Local energies of the self-dual ANNNI chain

Each site n ∈ ℤ has a spin ½, with Pauli matrices Xₙ, Yₙ, Zₙ, and

H = Σₙ [−ZₙZₙ₊₁ − Xₙ + XₙXₙ₊₁ + ZₙZₙ₊₂].

Bound the ground-state energy per site, e, by Barta's inequality with Jastrow functions.

Bounds are rounded outwards (lower ones down, upper ones up). Gaps come from the printed bounds.

No pattern of turns by π about z, repeating every one or two sites, makes all off-diagonal elements negative. So replace each by minus its size, which gives an energy e′ ≤ e. The gaps below include e − e′. The ground state is then nonnegative, so for any ψ > 0, e′ is an average of the local energy Hψ/ψ per site over configurations, and at least its minimum.

For ψ = 1 the local energy is −2 on the repeated pattern ↑, 0 on ↑↓ and −3 on ↑↑↓↓, and a search of all patterns finds nothing lower than −3.

For ψ = Πₙ u^((1/2) ZₙZₙ₊₁) v^((1/2) ZₙZₙ₊₂), lowering Zₙ multiplies ψ by u^(−Zₙ₋₁ − Zₙ₊₁) v^(−Zₙ₋₂ − Zₙ₊₂); lowering Zₙ and lowering Zₙ₊₁, by u^(−Zₙ₋₁ − Zₙ₊₂) v^(−Zₙ₋₂ − Zₙ₋₁ − Zₙ₊₂ − Zₙ₊₃); lowering Zₙ and raising Zₙ₊₁, by u^(−Zₙ₋₁ + Zₙ₊₂) v^(−Zₙ₋₂ + Zₙ₋₁ − Zₙ₊₂ + Zₙ₊₃) (with the values before the move).

pattern | local energy | at u = 7/6, v = 13/15
↑ | −u⁻²v⁻⁴ − u⁻²v⁻² | −2.2804
↑↓ | 2 − u²v⁻⁴ − u²v⁻² | −2.2247
↑↑↓ | −2/3 − (2/3)v² − (1/3)(u² + u²v²) | −1.9619
↑↑↑↓ | −1 − 0.25(u⁻²v² + u²v²) − 0.5v⁻² | −2.0592
↑↑↓↓ | −1 − 0.5(u⁻²v⁴ + u²v⁴) − v² | −2.342304

Each piece of the local energy depends on at most six consecutive spins, so a configuration is a path through overlapping words, and the lowest is a cycle. The table shows a few, including the lowest from a search of them all, the pattern ↑↑↓↓, so e ≥ −2.3424.

A matrix-product state of bond dimension 32 gives e ≤ −1.331. Each row below optimizes one factor for every product of z components of its type and of even degree. The factors printed above were simplified, so a row of the same type can do better. A gap is the distance to −1.331 as a fraction of |e| ≈ 1.331.

products | factors | e ≥ | gap | some lowest patterns | time
pairs, distance ≤ 1 | 1 | −3 | 125% | ↑↑↓↓ | 0.01 s
pairs, distance ≤ 2 | 2 | −2.320 | 74% | ↑, ↑↓, ↑↑↓↓ | 0.01 s
pairs, distance ≤ 3 | 3 | −2.316 | 74% | ↑, ↑↓, ↑↑↓↓ | 0.01 s
pairs, distance ≤ 4 | 4 | −2.240 | 68% | ↑, ↑↑↓↓, ↑↓↑↓↑↓↓ | 0.03 s
pairs, distance ≤ 5 | 5 | −2.238 | 68% | ↑, ↑↓, ↑↑↓↓ | 0.06 s
pairs, distance ≤ 6 | 6 | −2.229 | 67% | ↑, ↓, ↑↑↓ | 0.3 s
degree ≤ 4, distance ≤ 5 | 15 | −2.169 | 63% | ↑↑↓, ↑↓↓, ↑↑↓↓ | 0.3 s
degree ≤ 4, distance ≤ 6 | 26 | −2.168 | 63% | ↑↑↓, ↑↓↓, ↑↑↓↓ | 2 s

So local energies and that state give −2.168 ≤ e ≤ −1.331. The lower bound comes from the optimized factors of the row “degree ≤ 4, distance ≤ 6”, by a separate certificate that is not printed. For comparison, locally translation-invariant density matrices on six spins give e ≥ −1.383 (0.2 s), a gap of 0.052, which is 16 times narrower than the 0.837 of local energies. Altogether, with those density matrices, −1.383 ≤ e ≤ −1.331.